A gap by homotopy, when a simple bound is too crude: 6 electrons in 5 orbitals of formamidine

Formamidine (CH₄N₂, SMILES NC=N, with its heavy atoms numbered from the left). Bond lengths in Å: C–N3 1.26; C–H6 1.09. We keep 6 electrons in 5 localized RHF/cc-pVDZ orbitals, and freeze the other 18. Filled in the mean field: 1 = σ(C–H6), 2 = p(N1), 3 = π(C–N3). Empty: 4 = πx*(C–N3), 5 = σ*(C–H6).
H = Σ h_pq E_pq + ½ Σ (pq|rs) (E_pq E_rs − δ_qr E_ps), where E_pq = a†_p↑ a_q↑ + a†_p↓ a_q↓. It is defined by these rounded integrals, in millihartree, with h_pq = h_qp and (pq|rs) = (qp|rs) = (rs|pq). Any others are small, and are set to zero.
h11 = −2704, h22 = −2171, h33 = −2171, h44 = −1997, h55 = −1784, h13 = −2, h14 = −4, h15 = −238, h23 = −129, h24 = −64, h34 = −221, h45 = −1
(11|11) = 714, (11|22) = 291, (11|33) = 356, (11|44) = 429, (11|55) = 646, (22|22) = 613, (22|33) = 264, (22|44) = 344, (22|55) = 290, (33|33) = 524, (33|44) = 483, (33|55) = 359, (44|44) = 518, (44|55) = 429, (55|55) = 639
(12|12) = 2, (13|13) = 13, (14|14) = 30, (15|15) = 154, (23|23) = 9, (24|24) = 50, (25|25) = 2, (34|34) = 134, (35|35) = 9, (45|45) = 22
(11|12) = −2, (11|13) = 1, (11|14) = 1, (11|15) = 15, (11|23) = 26, (11|24) = 42, (11|34) = 97, (11|35) = −1, (22|12) = 1, (22|13) = 1, (22|14) = 2, (22|15) = 47, (22|23) = 9, (22|24) = −95, (22|25) = −1, (22|34) = 54, (22|45) = 1, (33|15) = 70, (33|23) = −10, (33|24) = 58, (33|34) = −58, (44|12) = −1, (44|15) = 98, (44|23) = 9, (44|24) = 45, (44|34) = 16, (55|12) = −1, (55|14) = 1, (55|15) = 7, (55|23) = 25, (55|24) = 41, (55|34) = 91, (55|35) = −1
(12|13) = 4, (12|14) = 7, (12|25) = 2, (12|35) = 3, (12|45) = 6, (13|14) = 19, (13|25) = 3, (13|35) = 9, (13|45) = 14, (14|24) = −1, (14|25) = 5, (14|35) = 13, (14|45) = 23, (15|23) = 10, (15|24) = 15, (15|34) = 35, (23|24) = 4, (23|34) = 32, (24|34) = −5, (25|35) = 3, (25|45) = 5, (35|45) = 13

The aim is a proved window on the lowest singlet level, starting from an operator below H whose levels can be written down. The exact low levels and their states were computed first, by diagonalization. No proof relies on them, but they were used to pose the problem, and help to choose where to start, which bounds to try or keep and when to stop. A ket such as |22ud0⟩ is the normalized, spin-adapted configuration with those occupations n1, n2, …, where u and d are single electrons that raise and lower the running spin by ½ (Condon–Shortley phases, creators in orbital order). Numbers are shown rounded, so 0.00 need not be exactly zero, and bounds are rounded outwards. Any number whose inputs aren't all shown comes from unrounded values, and a list of the lowest or largest may stop within a tie.

Setting up
E₁ ≤ E₂ ≤ … are the levels of H on the 50 singlet configurations of 6 electrons.
Measure energies from ⟨22200|H|22200⟩ = 2h11 + 2h22 + 2h33 + (11|11) + (22|22) + (33|33) + 4(11|22) + 4(11|33) + 4(22|33) − 2(12|12) − 2(13|13) − 2(23|23) = −2·2704 − 2·2171 − 2·2171 + 714 + 613 + 524 + 4·291 + 4·356 + 4·264 − 2·2 − 2·13 − 2·9 = −8645. The mean field of |22200⟩, F_pq = h_pq + Σ_r n_r [(pq|rr) − ½(pr|rq)], has F11 = −711, F22 = −459, F33 = −429, F44 = 301, F55 = 641 and F23 = −82, with the rest at most 2 in size.
The lowest diagonal energies:
  |22200⟩ at 0
  ⟨22ud0|H|22ud0⟩ = F44 − F33 − (33|44) + 2(34|34) = 301 + 429 − 483 + 2·134 = 515 (π → πx*)
  ⟨2u2d0|H|2u2d0⟩ = F44 − F22 − (22|44) + 2(24|24) = 301 + 459 − 344 + 2·50 = 516 (p(N1) → πx*)
  |u22d0⟩ at 643, |22u0d⟩ at 729

A trial state for E₁
Let ψ be the normalized lowest state in a trial space of selected configurations, with the mean μ (an upper bound), the residual r = (H − μ)ψ and the variance σ² = |r|². Select |22200⟩. Then μ = 0.0 and σ² = 49700. Adding a configuration f, with residual r and Δ = H_ff − μ, should lower μ by the second-order gain √(Δ²/4 + r²) − Δ/2 ≈ r²/Δ. Each addition cancels its share of σ², but brings new residuals.
Candidates to add:
  |22020⟩ (π² → πx*²): r = 134, Δ = 838, gain 21, share 36%
  |20220⟩: r = 50, Δ = 1375, gain 1.8, share 5%
  |u2dud⟩: r = −48, Δ = 1148.5, gain 2.0, share 5%
  |02202⟩ (σ² → σ*²): r = 154, Δ = 1781, gain 13, share 48%
Add |22020⟩ and |02202⟩, the best two of these for μ. Then μ = −33.67 and σ² = 8180. If the first level is E and the second is at least β > μ, then ⟨(H − E)(H − β)⟩ ≥ 0 gives Temple's bound E ≥ μ − σ²/(β − μ), whose last term is the loss.

Dropping every square
For any occupations ν, put ρ_pp = n_p − ν_p and, for p < q, ρ_pq = E_pq + E_qp. With a and b running over these pairs, H = c + Σ u_a ρ_a + W, where W = ½ Σ (a|b) ρ_a ρ_b and u_pq = h_pq + Σ_r [ν_r (pq|rr) − ½(pr|rq)]. Any part of W with a positive definite matrix is a sum of squares and can be dropped, as in Onsager's argument.
Take ν from |22200⟩, so that u_pq = F_pq + ½ Σ_r (ν_r − 1)(pr|rq):
  u11 = −711 + ½(714 + 2 + 13 − 30 − 154) = −438.5
  u22 = −459 + ½(2 + 613 + 9 − 50 − 2) = −173
  u33 = −429 + ½(13 + 9 + 524 − 134 − 9) = −227.5
  u44 = 301 + ½(30 + 50 + 134 − 518 − 22) = 138
  u55 = 641 + ½(154 + 2 + 9 − 22 − 639) = 393
  u24 = 2 + ½(7 − 95 + 32 − 45 − 5) = −51
  u34 = 0 + ½(19 + 4 − 58 − 16 − 13) = −32
  u12 = −1, u13 = 1.5, u14 = 1.5, u15 = −2, u23 = −79.5, u25 = −1.5, u35 = −1.5, u45 = 1
There W has the mean ½ Σ (pq|pq)⟨ρ_pq²⟩ = 30 + 154 + 50 + 2 + 134 + 9 = 379, so c = −379. The rounded matrix (a|b) is positive definite, by an exact check, once 1 is added to each (pq|pq) with p < q. As ρ_pq² ≤ 4, this shows that W ≥ −½·1·4·10 = −20. That leaves the one-electron operator 1279 + Σ u_pq E_pq. Rotating the orbitals to diagonalize u turns its diagonal into −438.5, −118.1, −291.6, 147.2 and 393.0. The lowest fillings in this sector:
  22200, one singlet: 1279 − 2·438.5 − 2·118.1 − 2·291.6 = −417.4
  21210, one singlet: −417.4 + 118.1 + 147.2 = −152.1
  22110, one singlet: −417.4 + 291.6 + 147.2 = 21.4
  21201, one singlet: −417.4 + 118.1 + 393.0 = 93.7
  20220, one singlet: −417.4 + 2·118.1 + 2·147.2 = 113.2
  12210, one singlet: −417.4 + 438.5 + 147.2 = 168.3
  22101, one singlet: −417.4 + 291.6 + 393.0 = 267.2
  21120, one singlet: −417.4 + 118.1 + 291.6 + 2·147.17 = 286.6
So E₁ ≥ −418, E₂ ≥ −153, E₆ ≥ 168 and E₇ ≥ 267. With β = −153, which isn't above μ, there's no bound yet.

Putting the squares back gradually
Call that one-electron operator B. As V = H − B ≥ 0, every level of H(s) = B + sV rises with s. So start from a level of B that is high enough, and raise s, so that the level below rises towards it. A lower bound on that level there holds for all larger s, which leaves one level fewer to follow (Goerisch's and Plum's homotopy).
The eigenvalues θ₁ ≤ θ₂ ≤ … of H in a trial space of selected configurations (Ritz values) bound the levels from above. Their unit vectors φ_k, with the largest coefficient positive, have residuals r_k = (H − θ_k)φ_k outside that space. Lehmann's bound is Temple's for m states at once. If level m + 1 is at least β > θ_m, then levels 1 to m are at least the eigenvalues, in order, of the matrix L_kl = θ_k δ_kl − r_k·r_l/√((β − θ_k)(β − θ_l)). For every s, select the 44 configurations with at most three electrons moved from |22200⟩. Each bound is L's top eigenvalue. At each stage, scan all the remaining s up to 1, in steps of 0.02, and take the one with the highest bound plus 15s, which favours long steps. The rows show that s, up to two others near it and the one nearest the estimate. The homotopy was run from each of B's levels 3 to 8, in each of two trial spaces. The run below was picked, among those of at most four stages that raise s at least twice, for a wide gap at a low cost.
At s = 0, θ₆ = 168 belongs to 0.99|u22d0⟩ − 0.14|ud220⟩ + …, in which ⟨V⟩ = 476. So it should reach β = 267 near s = 99/476 = 0.21. From the scan:
  s = 0.06: θ₆ = 196.7, L66 = 196.7 − 0.00497/70.3 = 196.7, level 6 ≥ 196
  s = 0.12: θ₆ = 224.7, L66 = 224.7 − 0.0169/42.3 = 224.7, level 6 ≥ 224
  s = 0.18: θ₆ = 253.4, L66 = 253.37 − 698/13.63 = 202.2, the other entries lift the top eigenvalue to 252.3, level 6 ≥ 252
  s = 0.2: θ₆ = 268.1, too far
Take s = 0.18, so E₆ ≥ 252. There θ₅ = 252.3 leaves no room for another step, but the same matrix gives E₅ ≥ 212. There θ₄ = 212.7 leaves no room for another step, but the same matrix gives E₄ ≥ 201.
At s = 0.18, θ₃ = 117 belongs to 0.75|22ud0⟩ + 0.60|2u2d0⟩ + …, in which ⟨V⟩ = 507. So it should reach β = 201 near s = 0.18 + 84/507 = 0.35. From the scan:
  s = 0.26: θ₃ = 157.1, L33 = 157.11 − 138/43.9 = 153.97, level 3 ≥ 153
  s = 0.32: θ₃ = 186.6, L33 = 186.6 − 229/14.4 = 170.7, level 3 ≥ 170
  s = 0.34: θ₃ = 196.4, L33 = 196.404 − 266/4.596 = 138.5, level 3 ≥ 138
Take s = 0.32, so E₃ ≥ 170.
At s = 0.32, θ₂ = 45 belongs to 0.77|2u2d0⟩ − 0.63|22ud0⟩ + …, in which ⟨V⟩ = 564. So it should reach β = 170 near s = 0.32 + 125/564 = 0.54. From the scan:
  s = 0.46: θ₂ = 122.0, L22 = 122.0 − 99.3/48.0 = 119.9, level 2 ≥ 119
  s = 0.52: θ₂ = 153.6, L22 = 153.6 − 189/16.4 = 142.1, level 2 ≥ 142
  s = 0.54: θ₂ = 164.0, L22 = 164.02 − 227.4/5.98 = 126.0, level 2 ≥ 126
Take s = 0.52, so E₂ ≥ 142.

Closing the window on E₁
With β = 142, E₁ ≥ −33.67 − 8180/176 = −81. From here, aim for a window of at most 2 on E₁.

Improving the trial state for E₁
The largest |r| are 48 on |20220⟩, 46 on |u2dud⟩ and 35 on |02022⟩. Totals above each cut:
  above 20: five configurations, gain 4.6, share 83%
  above 10: nine configurations, gain 5.9, share 97%
  above 3: 14 configurations, gain 6.1, share 99.7%
  above 1: 22 configurations, gain 6.1, share 99.97%
This step's goal is to bring the window on E₁ below 1.8. Of the cuts on |r| that were tried (30, 20, 10, 5 and 3), take the highest that meets the goal. Add all above 5, and then any whose new residuals are above it, which takes the trial space from three to 20 configurations. Then μ = −39.78 and σ² = 76.7. So E₁ ≥ −39.777 − 76.7/182 = −40.20.

Result
So E₁ lies in [−40.2, −39.77], a window of 0.43. Diagonalization gives E₁ = −39.830 and E₂ = 387 (computed).